Using the spin of an open shell in a 2-RDM bound: 3 electrons in 6 orbitals of AlSi at 4.40 Å

AlSi, with its nuclei 4.40 Å apart along z. We keep 3 electrons in 6 localized ROHF/cc-pVDZ orbitals of the doublet, and freeze the other 24. Filled in the mean field: 1 = πx(Al–Si). Half filled: 2 = py(Si). Empty: 3 = πx*(Al–Si), 4 = py(Al), 5 = pz(Al), 6 = pz(Si).

H = Σ h_pq E_pq + ½ Σ (pq|rs)(E_pq E_rs − δ_qr E_ps), where E_pq = a_p†a_q + b_p†b_q, and a and b annihilate up and down electrons. Our bounds are for this finite model, defined by these rounded integrals, with h_pq = h_qp, (pq|rs) = (qp|rs) = (rs|pq) and all others zero. All energies are in millihartree.
h11 = −609, h22 = −712, h33 = −532, h44 = −432, h55 = −451, h66 = −725, h13 = 129, h24 = 8, h56 = 26
(11|11) = 222, (11|22) = 233, (11|33) = 209, (11|44) = 166, (11|55) = 173, (11|66) = 242, (22|22) = 352, (22|33) = 190, (22|44) = 115, (22|55) = 124, (22|66) = 323, (33|33) = 231, (33|44) = 218, (33|55) = 222, (33|66) = 198, (44|44) = 311, (44|55) = 278, (44|66) = 121, (55|55) = 315, (55|66) = 133, (66|66) = 378
(12|12) = 12, (13|13) = 93, (14|14) = 6, (15|15) = 6, (16|16) = 13, (23|23) = 8, (24|24) = 1, (26|26) = 20, (34|34) = 11, (35|35) = 11, (36|36) = 8, (45|45) = 18, (56|56) = 1
(11|13) = −40, (11|24) = −4, (11|56) = 1, (22|13) = −94, (22|24) = −13, (22|56) = 1, (33|13) = 13, (33|56) = 2, (44|13) = 72, (44|24) = 8, (44|56) = 2, (55|13) = 68, (55|24) = 7, (55|56) = 2, (66|13) = −97, (66|24) = −11, (66|56) = 2
(12|23) = −9, (12|34) = 1, (13|24) = 8, (14|23) = 1, (14|34) = 8, (15|35) = 8, (15|36) = 1, (16|35) = −1, (16|36) = −10, (25|45) = 1, (26|45) = −1, (26|46) = −1, (35|36) = 1

How cheaply can we narrow the window on the energy E of the lowest doublet, and how much comes from its spin alone? The variational 2-RDM (two-electron reduced density matrix) lower bound, or bootstrap, is a semidefinite program. Its unknowns are the one- and two-body moments (expectation values), and it minimizes ⟨H⟩ under conditions that the true state meets. The moments that it finds, the minimizer, need not be those of any state. They can be taken real, and averaged over spin rotations and the changes of orbitals' signs that leave H unchanged. For an open shell, averaging over rotations makes the program smaller but the bound weaker. We start with the sum rules ⟨N⟩ = 3, ⟨E_pq N⟩ = 3⟨E_pq⟩ and ⟨S²⟩ = ¾, and with ⟨O†O⟩ ≥ 0 for every O that removes two electrons (the P condition), adds two (Q) or moves one (G). Our plan from the start is to take the state with Sz = S in place of the average over rotations. In the first step we compare that with some cheap conditions, and then we set a target for the gap. At each later step we try further conditions, going on to larger ones, up to a limit, if none gains much. We shortlist them by their results, and from that list keep the cheapest that meets the target, or else the cheapest that gains at least half as much as the best.

For orbital 1, say, α1 = a1†a1, β1 = b1†b1, α1′ = 1 − α1, n1 = E11, q1 = n1 − 1, S1 is its spin, and s1 projects on single occupation. A configuration lists the number of electrons in each orbital. The upper bound comes from a trial state, here the lowest doublet eigenvector, at −1340.074. Its main configurations, with their weights rounded down, are 010011 89.2%, 010002 4.0%, 210000 2.6%, 010020 1.5%, 111000 1.2%, 012000 1.0%. Numbers are computed in floating point unless they are called proved. Proved bounds are rounded outwards. Unproved energies and gains can be off by 1 in their last digit, as we round them so that they add up. Working uses the printed numbers, an expectation value given without working uses the unrounded moments, and a 0 may be a small number rounded.

Step 1. P, Q and G give −1344.303, which leaves a gap of 4.229. We show a few of the moments, rounded, in units of 10⁻⁴. We mostly pick ones that differ a lot from the trial state's, or that a test below depends on.
moment | meaning | trial state | minimizer
n1 | electrons in πx(Al–Si) | 660 | 2780
q5 | excess electrons in pz(Al) | −765 | −2333
s5 | pz(Al) singly occupied | 8928 | 7429
q5q6 | excess electrons in pz(Al) times excess electrons in pz(Si) | −80 | −873
S1·S5 | spin correlation of πx(Al–Si) and pz(Al) | 0 | −193
E31 | an electron from πx(Al–Si) to πx*(Al–Si) | 26 | −91
E31² | a pair from πx(Al–Si) to πx*(Al–Si) | −333 | −432
Against the trial state, the minimizer changes the terms of H that move no electrons by +20.36. Among the others, it saves most on moving an electron from πx(Al–Si) to πx*(Al–Si) (−22.81).

In this step we search separately for inequalities that involve the total spin, and reserve up to two numbered tests for them, even if other kinds of test promise more. To find the other numbered tests, we scan thousands of simple inequalities and equations at the minimizer, and pick a few that it breaks, favouring short ones with a large estimated gain.

(1) While pz(Al) holds one electron, the other orbitals have spin 0 or 1, to make ½ in all. Then S5·S = ½(S² + S5² − (S − S5)²) is ¾ or −¼. So S5·S ≥ −¼ s5.
⟨S5·S⟩ = ⟨¾ s5 + S1·S5 + S2·S5 + S3·S5 + S4·S5 + S5·S6⟩ = ¾(7429) + (−193) + (−3548) + (−49) + (−1) + (−4491) ≈ −2710
⟨¼ s5 + S5·S⟩ = ¼(7429) + (−2710) ≈ −853, which is impossible. The trial state gives 126.

(2) Let T = S4 + S5, the spin of py(Al) and pz(Al), and R = S − T. They must couple to spin ½, so T·S = ½(S² + T² − R²) is 0 if T² = 0, and otherwise has these ranges: T² = ¾, −¼ to ¾; T² = 2, −½ to 1. So T² + 3 T·S ≥ 0.
⟨T²⟩ = ⟨¾ s4 + ¾ s5 + 2 S4·S5⟩ = ¾(264) + ¾(7429) + 2(−1) ≈ 5768
⟨T·R⟩ = ⟨S1·S4 + S2·S4 + S3·S4 + S4·S6 + S1·S5 + S2·S5 + S3·S5 + S5·S6⟩ = −19 + (−134) + (−7) + (−43) + (−193) + (−3548) + (−49) + (−4491) = −8484
With T·S = T² + T·R, ⟨T² + 3 T·S⟩ = ⟨4 T² + 3 T·R⟩ = 4(5768) + 3(−8484) = −2380, which is impossible. The trial state gives 425. Mixing in 2380/2805 ≈ 85% of the trial state would repair it, so alone it can close at most that much of the gap.

(3) X = β3 + β4 + α5 + β5 + α6 + β6 − 1 takes integer values, so X(X − 1) ≥ 0.
⟨½X(X − 1)⟩ = ⟨1 − β3 − β4 − α5 − β5 − α6 − β6 + β3β4 + β3α5 + β3β5 + β3α6 + β3β6 + β4α5 + β4β5 + β4α6 + β4β6 + α5β5 + α5α6 + β5α6 + α5β6 + β5β6 + α6β6⟩ = 10000 − 565 − 133 − 3833 − 3833 − 4597 − 4597 + 0 + 115 + 82 + 261 + 133 + 1 + 0 + 93 + 64 + 119 + 0 + 2994 + 2994 + 0 + 195 = −507, which is impossible. The trial state gives 337. So alone it can close at most 507/844 ≈ 60% of the gap.

Erdahl's T1 condition is ⟨O†O + OO†⟩ ≥ 0 for any sum O of products of three annihilators. The three-body terms cancel. T2 is like T1, but for products of a creator followed by two annihilators. Braces limit O to some orbitals. Three sets in braces give the orbitals for each of O's three factors. Doublet or quartet limits O to that spin. We can ask that a few orbitals have a positive reduced density matrix, with only the electron numbers and spins that the other orbitals can complete. Its higher moments are new unknowns, shared with any other condition on those orbitals.
A condition's cost is its number of Lagrange multipliers: one for an equation or inequality, and r(r + 1)/2 for each spin block with r rows, which makes 2034 for P, Q and G. Its least eigenvalue is that of its matrix at the current minimizer, in the moments' units, with a row for each distinct product of operators. Its gain is the rise in the bound when we add it and solve again. A density matrix has a row for each allowed state. Higher moments are chosen to make the least eigenvalue as large as possible, even where kept conditions share them.
Instead of averaging over rotations, we can take the member |ψ⟩ of the multiplet with Sz = S. Its up and down moments are then separate unknowns, the sum rules say that N↑ − 2, N↓ − 1 and S₊ = Σ a_p†b_p annihilate it, and each block has one change in Sz instead of one spin.
To search for good orbitals for a type of condition, we estimate the gains of many choices, solve with up to three of the most promising, and list the best. Other candidates may just take the orbitals of a numbered test. In all we solve with 17 conditions, and list 10.
condition | cost | least eigenvalue | gain
(3) alone | 1 | – | 0.208
(2) alone | 1 | – | 0.286
(1) alone | 1 | – | 0.339
(2) for every choice of orbitals | 15 | – | 0.313
density matrix of {3,4,5,6} | 297 | −45 | 0.302
quartet T2 on {2,3,5,6} | 300 | −824 | 1.198
T1 on {1,2,3,5,6} | 875 | −663 | 0.249
T1 on {5,6}{1,2,3,5}{1,2,3,4,6} | 1264 | −675 | 0.270
doublet T2 on {1,2,5,6}†{2,5,6}{3,5,6} | 1596 | −253 | 0.281
P, Q and G for Sz = S | 5772 | – | 4.033
Taking Sz = S gains most in this table, but we put a low cap on the others' cost. Adding all of T1 instead would gain 0.272 at a cost of 2695. As planned, we take Sz = S from now on, and the gap falls to 0.196. We set a target of 0.02.

Step 2. The unit is now 10⁻⁵.
moment | meaning | trial state | minimizer
s2 | py(Si) singly occupied | 99823 | 97358
q5q6 | excess electrons in pz(Al) times excess electrons in pz(Si) | −800 | −2156
α2 − β2 | spin density of py(Si) | 79912 | 77507
α5 − β5 | spin density of pz(Al) | −28080 | −26775
E31 | an electron from πx(Al–Si) to πx*(Al–Si) | 257 | 505

(4) This tests the amplitude for moving two electrons from pz(Al) and pz(Si) to πx(Al–Si) and πx*(Al–Si) with the T2 operators u = b2†a5a6 and v = b2†a1a3, writing (u,v) for ⟨u†v + vu†⟩.
(u,u) = ⟨β2′α5α6 + β2α5′α6′⟩ = ⟨β2 − β2α5 − β2α6 + α5α6⟩ = 9953 − 8630 − 8818 + 7422 = −73, which is already impossible
(v,v) = ⟨α1β2′α3 + α1′β2α3′⟩ = ⟨β2 − α1β2 + α1α3 − β2α3⟩ = 9953 − 1017 + 551 − 1393 = 8094
(u,v) = ⟨a1†a3†a6a5⟩ = −2023
For O = 4u + v, (O,O) = 16(−73) + 8094 + 8(−2023) = −9258, which is impossible. The trial state gives 323.

(5) In a doublet, the spins of py(Si) and pz(Si) are correlated equally along every axis, since S2·S6 − 3 S2z S6z has spin 2, which can't couple ½ to ½.
⟨S2·S6 − 3 S2z S6z⟩ = ⟨−½ α2α6 + ½ β2α6 + ½ α2β6 − a2†b6†b2a6 − ½ β2β6⟩ = −½(61604) + ½(8818) + ½(24770) − (−13467) − ½(0) = −541, which is impossible.

Spin-resolved P, Q and G count only the part of O|ψ⟩ whose spin equals its Sz = M ≥ 0. With O′ = [S₊, O] and O″ = [S₊, O′], its squared norm is ⟨O†O⟩ − ⟨O′†O′⟩/(2M + 2) + ⟨O″†O″⟩/(2(2M + 2)(2M + 3)). The quadrupole sum rules say that all two-body operators of spin 2 have zero expectation in a doublet.
We solve with 11 conditions, and list 9.
condition | cost | least eigenvalue | gain
(4) with any coefficients | 3 | −546 | 0.019
density matrix of {2,5,6} | 100 | – | 0.073
quadrupole sum rules | 120 | – | 0.104
T2 on {2}†{1,5}{3,6} | 176 | −546 | 0.019
T2 on {2}†{3,6}{1,5,6} | 302 | −546 | 0.021
density matrices of {1,2,3}, {1,2,4}, {2,5,6} and {4,5,6} | 400 | – | 0.121
spin-resolved P | 786 | 0 | 0.000
spin-resolved Q | 786 | 1297 | 0.000
spin-resolved G | 3294 | −764 | 0.083
We keep the density matrix of {2,5,6}, and the gap falls to 0.123.

Step 3.
moment | meaning | trial state | minimizer
s2 | py(Si) singly occupied | 99823 | 98108
s6 | pz(Si) singly occupied | 89282 | 90864
α2 − β2 | spin density of py(Si) | 79912 | 78559
α6 − β6 | spin density of pz(Si) | 46531 | 47546
E31 | an electron from πx(Al–Si) to πx*(Al–Si) | 257 | 524

(6) This tests the amplitude for moving an electron from pz(Al) to pz(Si) with the T2 operators u = a4†a6b6 and v = a4†b5a6.
(u,u) = ⟨α4′α6β6 + α4α6′β6′⟩ = ⟨α4 − α4α6 − α4β6 + α6β6⟩ = 352 − 284 − 263 + 4191 = 3996
(v,v) = ⟨α4′β5α6 + α4β5′α6′⟩ = ⟨α4 − α4β5 − α4α6 + β5α6⟩ = 352 − 11 − 284 + 57680 = 57737
(u,v) = ⟨b6†b5α4 − b6†b5α6⟩ = 41 − (−15545) = 15586
For O = 11u − 3v, (O,O) = 121(3996) + 9(57737) − 66(15586) = −25527, which is impossible. The trial state gives 4709. So alone it can close at most 25527/30236 ≈ 84% of the gap.

(7) In a doublet, the spins of πx(Al–Si) and πx*(Al–Si) are correlated equally along every axis, since S1·S3 − 3 S1z S3z has spin 2, which can't couple ½ to ½.
⟨S1·S3 − 3 S1z S3z⟩ = ⟨−½ α1α3 + ½ β1α3 + ½ α1β3 − a1†b3†b1a3 − ½ β1β3⟩ = −½(1070) + ½(138) + ½(137) − (−46) − ½(0) = −351.5, which is impossible.

A triangle inequality says that the probabilities of an occupation pattern on three spin orbitals and of its opposite have a nonnegative sum. The Brillouin conditions are ⟨[H, E_pq]⟩ = 0, which holds in any eigenstate.
We solve with 12 conditions, and list 10.
condition | cost | least eigenvalue | gain
(6) alone | 1 | – | 0.010
Brillouin conditions | 15 | – | 0.000
density matrix of {1,2,3} | 100 | – | 0.041
quadrupole sum rules | 120 | – | 0.055
T2 on {2}†{3,6}{1,5,6} | 302 | −478 | 0.025
density matrices of {1,2,3}, {1,3,6}, {2,3,5} and {4,5,6} | 400 | – | 0.048
spin-resolved P | 786 | 0 | 0.000
spin-resolved Q | 786 | 1175 | 0.000
all triangle inequalities | 880 | −39 | 0.000
spin-resolved G | 3294 | −637 | 0.051
We keep the density matrix of {1,2,3}, and the gap falls to 0.082.

Step 4.
moment | meaning | trial state | minimizer
q2 | excess electrons in py(Si) | −168 | −1937
s2 | py(Si) singly occupied | 99823 | 97992
α2 − β2 | spin density of py(Si) | 79912 | 78449
α6 − β6 | spin density of pz(Si) | 46531 | 47313
E31 | an electron from πx(Al–Si) to πx*(Al–Si) | 257 | 278
Against the trial state, the minimizer changes the terms of H that move no electrons by +2.027. Among the others, it saves most on moving an electron from πx(Al–Si) to πx*(Al–Si) (−2.658).

(8) This tests the amplitude for moving an electron from pz(Al) to pz(Si) with the T2 operators u = b2†a3a5, v = b2†a3a6 and w = b2†a1a6.
(u,u) = ⟨β2′α3α5 + β2α3′α5′⟩ = ⟨β2 − β2α3 − β2α5 + α3α5⟩ = 9807 − 734 − 8945 + 107 = 235
(v,v) = ⟨β2′α3α6 + β2α3′α6′⟩ = ⟨β2 − β2α3 − β2α6 + α3α6⟩ = 9807 − 734 − 9319 + 501 = 255
(w,w) = ⟨α1β2′α6 + α1′β2α6′⟩ = ⟨β2 − α1β2 + α1α6 − β2α6⟩ = 9807 − 557 + 895 − 9319 = 826
(u,v) = ⟨−a6†a5β2 + a6†a5α3⟩ = −(−140) + 79 = 219
(u,w) = ⟨a1†a6†a5a3⟩ = 200
(v,w) = ⟨−a3†a1β2 + a3†a1α6⟩ = −94 + (−330) = −424
For O = 2u − 2v − w, (O,O) = 4(235) + 4(255) + 826 − 8(219) − 4(200) + 4(−424) = −1462, which is impossible. The trial state gives 39.

(9) In a doublet, the spins of πx(Al–Si) and py(Si) are correlated equally along every axis, since 3 S1z S2z − S1·S2 has spin 2, which can't couple ½ to ½.
⟨3 S1z S2z − S1·S2⟩ = ⟨½ α1α2 − ½ β1α2 − ½ α1β2 + a1†b2†b1a2 + ½ β1β2⟩ = ½(2357) − ½(2614) − ½(557) + 271 + ½(0) = −136, which is impossible.

We solve with 11 conditions, and list 9.
condition | cost | least eigenvalue | gain
(8) with any coefficients | 6 | −175 | 0.006
density matrix of {4,5,6} | 100 | – | 0.006
quadrupole sum rules | 120 | – | 0.033
T2 on {4}†{3,6}{3,5,6} | 144 | −132 | 0.005
T2 on {2}†{1,3}{5,6} | 176 | −176 | 0.006
density matrices of {1,2,4}, {1,2,5}, {1,2,6} and {4,5,6} | 400 | – | 0.008
spin-resolved P | 786 | 0 | 0.000
spin-resolved Q | 786 | 1094 | 0.000
spin-resolved G | 3294 | −376 | 0.030
We keep the quadrupole sum rules, and the gap falls to 0.049.

Step 5.
moment | meaning | trial state | minimizer
α2 − β2 | spin density of py(Si) | 79912 | 79389
α6 − β6 | spin density of pz(Si) | 46531 | 47169
S1·S6 | spin correlation of πx(Al–Si) and pz(Si) | 0 | −251
S3·S6 | spin correlation of πx*(Al–Si) and pz(Si) | 0 | −545
E31 | an electron from πx(Al–Si) to πx*(Al–Si) | 257 | 779

T2′ extends T2 by letting each of its two squares add its own single annihilators, on any of the same orbitals, to O.
We solve with 19 conditions, and list 12. From a long list like this one we also drop some at random, but never the best of all.
condition | cost | least eigenvalue | gain
Brillouin conditions | 15 | – | 0.000
T2 on {2,4}†{5,6}{5,6} | 116 | −123 | 0.006
density matrices of {1,2,4}, {1,2,5}, {1,2,6} and {4,5,6} | 400 | – | 0.009
spin-resolved Q | 786 | 537 | 0.000
spin-resolved P | 786 | 0 | 0.000
T2′ on {4,5,6} | 1896 | −115 | 0.005
T1 on {1,2,3,4,5} | 2660 | 124 | 0.000
spin-resolved G | 3294 | −19 | 0.011
T2 on {2,4,5}†{2,5,6}{2,4,5,6} | 4374 | −139 | 0.008
all of T1 | 8610 | 0.34 | 0.000
T2′ on {1,2,3,4,5}†{2,6}{1,2,3,5,6} | 17516 | −127 | 0.012
T2′ on {1,2,3,4,5,6}†{1,2,5,6}{1,2,3,5,6} | 50532 | −157 | 0.044
We keep T2′ on {1,2,3,4,5,6}†{1,2,5,6}{1,2,3,5,6}, and the gap falls to 0.005.

That meets the target. All three spin-resolved conditions and the quadrupole sum rules, in place of our additions, would leave 0.079. Leaving out each addition in turn would lose 0.000, 0.001, 0.002 and 0.044. So the quadrupole sum rules, the costliest that the target can spare, could now be dropped, which would save 120 and leave a gap of 0.007. For comparison, P, Q and G for Sz = S would leave 0.191 with all of T1 at a cost of 8610, or 0.000 with all of T2′ at a cost of 109632.

For the conditions that we kept, the Lagrange multipliers write H as a constant plus terms with nonnegative expectation values (a sum-of-squares certificate, too long to print). Rounding them and the trial state, checking in exact arithmetic and rounding the result outwards proves −1340.080 ≤ E ≤ −1340.074.
Evaluating the certificate in the trial state shows where the remaining gap is, rounded so as to add up: 0.001 in P, 0.001 in G and 0.003 in T2′ on {1,2,3,4,5,6}†{1,2,5,6}{1,2,3,5,6}. The other conditions have under 0.001 each.